Quantum bond vibrations in a C₁₆H₁₂ skeleton with two five-membered rings and one seven-membered ring

In a Su–Schrieffer–Heeger model without Coulomb terms, 16 π electrons in all, each of spin ½, move on 16 carbon atoms, bonded along 1–2–3–4–5–6–7–8–9–10–11–12–13–9, 2–8, 4–16–15–14–5. The one-electron matrix h has −t on each of the 18 bonds, and each t is the coordinate of its own untruncated oscillator, with the potential (t − 1)²/κ and the quantum ω. In units of an unstrained bond's hopping, κ = 0.5 and ω = 0.05. Enclose the ground energy E, counted from the free oscillators' zero-point energy.

Bounds are rounded outwards (lower ones down, upper ones up), and both terms of a bond's energy are rounded so as to lower it. The tables' gaps come from the printed numbers.

At t = 1, det(x + h) = (x − 1)(x² + x − 1)(x¹³ − 16x¹¹ − x¹⁰ + 96x⁹ + 10x⁸ − 267x⁷ − 32x⁶ + 343x⁵ + 35x⁴ − 173x³ − 7x² + 24x + 1). The occupied Hückel levels are −2.404, −2.164, −1.743, −1.430, −1.000, −0.725, −0.618, −0.509, which before rounding give −21.185. A Lewis structure that doubles 1–2, 3–4, 5–14, 6–7, 8–9, 10–11, 12–13, 15–16, at t = 1.5, gives E ≤ −8·2.5 = −20.

At any geometry the electrons' energy is at least −tr|X|, with X = h − μ, and tr|X| ≤ tr(A + XA⁻¹X)/2 for every matrix A > 0. That is quadratic in the t's, so H lies above a set of softened harmonic oscillators. For μ = 0 and a diagonal A, each atom adds −A/2. A bond gains −ct², with c the mean of 1/A on its two atoms, and its ground energy is −c/(1 − κc) + (ω/2)(√(1 − κc) − 1).
A = 2, as in McClelland's bound, gives E ≥ −16·1 − 18(0.6667 + 0.0034) = −28.0618. Better, take A = 1.4 on the one atom with one bond, 1.9 on the ten atoms with two bonds and 2.3 on the five atoms with three bonds:
one bond of type 1–3: c = 185/322, 1 − κc = 459/644, energy −0.8062 − 0.0039
six bonds of type 2–2: c = 10/19, 1 − κc = 14/19, energy −0.7143 − 0.0036
eight bonds of type 2–3: c = 210/437, 1 − κc = 332/437, energy −0.6326 − 0.0033
three bonds of type 3–3: c = 10/23, 1 − κc = 18/23, energy −0.5556 − 0.0029
So E ≥ −(1·1.4 + 10·1.9 + 5·2.3)/2 − 1·0.8101 − 6·0.7179 − 8·0.6359 − 3·0.5585 = −27.8302.

From above, relaxing the bonds to t = 1 + κp, with p the bond order, moves the levels to −3.07, −2.79, −2.26, −1.90, −1.30, −0.96, −0.87, −0.67, at an elastic cost of 3.239. From the unrounded levels, that determinant gives E ≤ −24.398, and mixing in states with one phonon and one electron–hole pair gives E ≤ −24.424 (40 ms). The unrounded levels' HOMO–LUMO gap goes from 0.550 to 0.750. The tables give upper minus lower bound relative to the upper bound's gain over Hückel, here 3.239. The choice A = |X|, with μ at the Fermi level, makes the inequality exact at one geometry. At the relaxed one its diagonal is 1.15, 2.10, 1.59, 2.01, 1.97, 1.68, 1.69, 1.94, 1.95, 1.63, 1.68, 1.68, 1.63, 1.61, 1.73, 1.61. The first two rows are worked above, and each later bound is a separate certificate with a full matrix A.
A | E ≥ | gap
a number | −28.0618 | 112%
by number of bonds | −27.8302 | 105%
|X| with every t ≈ 1.29 | −24.613 | 5.8%
|X| at the relaxed geometry | −24.520 | 3.0%
optimized (60 ms) | −24.516 | 2.8%

At the relaxed geometry the comparison potential touches the true one and is convex, so for classical nuclei that geometry is the global minimum (to 10⁻⁶ in energy). The optimized A leaves frequencies of 0.56 to 0.88 times ω. Against the determinant it loses 0.118, 1.7% of that in the potential's minimum and 98.3% in zero-point energy, while the phonon admixture gains 0.026. Uncertified:
bonds | Hückel p | relaxed t | mean t in the lower bound
1–2 | 0.72 | 1.38 | 1.38
2–3 | 0.51 | 1.23 | 1.23
2–8 | 0.42 | 1.20 | 1.20
3–4 | 0.65 | 1.35 | 1.35
4–5 | 0.41 | 1.19 | 1.19
4–16 | 0.53 | 1.25 | 1.25
5–6 | 0.55 | 1.26 | 1.27
5–14 | 0.61 | 1.33 | 1.32
6–7 | 0.69 | 1.36 | 1.35
7–8 | 0.59 | 1.28 | 1.28
8–9 | 0.51 | 1.27 | 1.27
9–10, 9–13 | 0.54 | 1.26 | 1.26
10–11, 12–13 | 0.71 | 1.37 | 1.37
11–12 | 0.59 | 1.27 | 1.27
14–15 | 0.62 | 1.29 | 1.29
15–16 | 0.69 | 1.37 | 1.36

one change | range of relaxed t | E ≥, relaxed A | E ≥, optimized A | E ≤ | gap
ω = 0.03 | as above | −24.472 | −24.470 | −24.414 | 1.7%
ω = 0.3 | as above | −25.121 | −25.052 | −24.533 | 16%
ω = 0.5 | as above | −25.602 | −25.445 | −24.603 | 25%
ω = 1 | as above | −26.805 | −26.344 | −24.739 | 45%
κ = 0.1 | 1.04 to 1.07 | −21.851 | −21.850 | −21.830 | 3.1%
κ = 0.2 | 1.08 to 1.15 | −22.517 | −22.516 | −22.477 | 3.0%
κ = 0.3 | 1.12 to 1.22 | −23.184 | −23.182 | −23.125 | 2.9%
κ = 1.2 | 1.40 to 2.02 | unstable | −29.262 | −29.074 | 2.4%
κ = 1.5 | 1.46 to 2.33 | unstable | −31.366 | −31.150 | 2.2%